Does a stack of three dielectric layers reflect at every angle up to 90°?

An infinite stack of period 1 has thicknesses d = 0.2, 0.1 and 0.7 and permittivities ε = 5, 10 and 8. Let ν be the period over the vacuum wavelength, and λ = (2πν)². Light that has angle θ in vacuum obeys −(p u′)′ = λ w u, with p = 1 and w = ε − sin²θ for TE waves, or p = 1/ε and w = 1 − sin²θ/ε for TM waves. The first gap runs from ν₁ to ν₂. Is any frequency in it for both polarizations and all θ ≤ 90°?

Bounds are rounded outwards (lower ones down, upper ones up). Percentages come from the printed numbers.

As θ grows w falls, so by min–max every edge rises, and only ν₂ at 0° and ν₁ at 90° matter. At 0° the two polarizations have the same bands, so start there with TE. The edges are the two lowest antiperiodic eigenvalues λⱼ = 1/xⱼ, and by Hadamard's theorem the period's transfer matrix has (2 + tr T)/4 = Π(1 − λxⱼ). A layer with r = d/p, m = wd and φ² = λrm multiplies (u, pu′) by [[cos φ, r sin φ/φ], [−λm sin φ/φ, cos φ]]. The running product T is a power series with exact rational coefficients, shown here cut short and rounded:

through layer | r | m | T₁₁ | T₁₂ | T₂₁ | T₂₂
1 | 0.2 | 1 | 1 − 0.1λ + 0.0016667λ² | 0.2 − 0.0066667λ | −λ + 0.033333λ² | 1 − 0.1λ + 0.0016667λ²
2 | 0.1 | 1 | 1 − 0.25λ + 0.012083λ² | 0.3 − 0.028333λ | −2λ + 0.2λ² | 1 − 0.35λ + 0.017083λ²
3 | 0.7 | 5.6 | 1 − 3.61λ + 2.1970λ² | 1 − 1.3187λ | −7.6λ + 9.1787λ² | 1 − 3.99λ + 2.5996λ²

The full, unrounded product has
(2 + tr T)/4 ≈ 1 − 1.9 λ + 1.199158 λ² − 0.3018632 λ³ + 0.04064095 λ⁴ − 0.003401642 λ⁵ + …

The xⱼ are the Green's operator's eigenvalues, all positive, and Newton's identities give its traces sₙ = Σ xⱼⁿ:
s₁ = Σr Σm/4 = 1×7.6/4 = 1.9
s₂ ≈ 1.9 s₁ − 1.199158 × 2 ≈ 1.211684
s₃ ≈ 1.9 s₂ − 1.199158 s₁ + 0.3018632 × 3 ≈ 0.9293890
s₄ ≈ 1.9 s₃ − 1.199158 s₂ + 0.3018632 s₁ − 0.04064095 × 4 ≈ 0.7238148
s₅ ≈ 1.9 s₄ − 1.199158 s₃ + 0.3018632 s₂ − 0.04064095 s₁ + 0.003401642 × 5 ≈ 0.5663171

Since x₁ ≤ s₁, ν₁ ≥ 0.115 (Lyapunov, Krein). The ratio sₙ/sₙ₋₁ bounds x₁ from below, being a weighted mean of the xⱼ. Likewise the roots of (s₃ − xs₂)(s₅ − xs₄) = (s₄ − xs₃)² are Ritz values, and bound x₁ and x₂ from below. From these s₂ to s₅, x² − 1.01665x + 0.182431 ≈ 0, so x₁ ≥ 0.78393 and x₂ ≥ 0.232. Each leaves less of s₅ for the other: x₁⁵ + x₂⁵ ≤ s₅, with x₂ ≤ x₁, gives x₁ ≤ 0.89230 and x₂ ≤ 0.770. The exact traces confirm all four. Without rounding, in terms of ν = 1/(2π√x), and ending at other traces, against a true gap of about 0.011014 (uncertified, from the roots of 2 + tr T):

last trace | ν₁ | ν₂ | share of the gap proved
1 | ≥ 0.115 | ≥ 0.163 | none
2 | [0.151, 0.200] | ≥ 0.180 | none
3 | [0.161, 0.182] | ≥ 0.180 | none
4 | [0.165, 0.181] | [0.181, 0.666] | none
5 | [0.168, 0.180] | [0.181, 0.330] | 9.08%
6 | [0.1715, 0.1788] | [0.182, 0.209] | 29.1%
7 | [0.1751, 0.1768] | [0.1852, 0.1892] | 76.3%
8 | [0.17587, 0.17605] | [0.18671, 0.18722] | 96.8%
9 | [0.175947, 0.175967] | [0.186939, 0.187000] | 99.6%

For TM at 90°:

through layer | r | m | T₁₁ | T₁₂ | T₂₁ | T₂₂
1 | 1 | 0.16 | 1 − 0.08λ + 0.0010667λ² | 1 − 0.026667λ | −0.16λ + 0.0042667λ² | 1 − 0.08λ + 0.0010667λ²
2 | 1 | 0.09 | 1 − 0.285λ + 0.011671λ² | 2 − 0.16667λ | −0.25λ + 0.020017λ² | 1 − 0.215λ + 0.0087542λ²
3 | 5.6 | 0.6125 | 1 − 3.4λ + 1.9031λ² | 7.6 − 8.002λ | −0.8625λ + 0.973475λ² | 1 − 3.155λ + 1.6701λ²

The full, unrounded product has
(2 + tr T)/4 ≈ 1 − 1.63875 λ + 0.893284 λ² − 0.194400 λ³ + 0.0226382 λ⁴ − 0.00163934 λ⁵ + …

s₁ = Σr Σm/4 = 7.6×0.8625/4 = 1.63875
s₂ ≈ 1.63875 s₁ − 0.893284 × 2 ≈ 0.898934
s₃ ≈ 1.63875 s₂ − 0.893284 s₁ + 0.194400 × 3 ≈ 0.592459
s₄ ≈ 1.63875 s₃ − 0.893284 s₂ + 0.194400 s₁ − 0.0226382 × 4 ≈ 0.395909
s₅ ≈ 1.63875 s₄ − 0.893284 s₃ + 0.194400 s₂ − 0.0226382 s₁ + 0.00163934 × 5 ≈ 0.265413

From these s₂ to s₅, x² − 0.82418x + 0.10277 ≈ 0, so x₁ ≥ 0.67102 and x₂ ≥ 0.153. Then x₁ ≤ 0.76694 and x₂ ≤ 0.665. The exact traces confirm all four. Without rounding, in terms of ν = 1/(2π√x), and ending at other traces, against a true gap of about 0.009010:

last trace | ν₁ | ν₂ | share of the gap proved
1 | ≥ 0.124 | ≥ 0.175 | none
2 | [0.163, 0.215] | ≥ 0.194 | none
3 | [0.173, 0.197] | ≥ 0.194 | none
4 | [0.178, 0.195] | [0.195, 0.752] | none
5 | [0.181, 0.195] | [0.195, 0.407] | none
6 | [0.1844, 0.1938] | [0.195, 0.239] | 13.3%
7 | [0.1892, 0.1922] | [0.1976, 0.2038] | 59.9%
8 | [0.19065, 0.19103] | [0.19944, 0.20025] | 93.3%
9 | [0.190816, 0.190857] | [0.199795, 0.199893] | 99.2%

So ν₁ at 90° lies in [0.190816, 0.190857] for TM, and nine traces likewise put it in [0.18797, 0.18799] for TE, against [0.186939, 0.187000] for ν₂ at 0°. Hence the first gaps share no frequency, even for TE alone.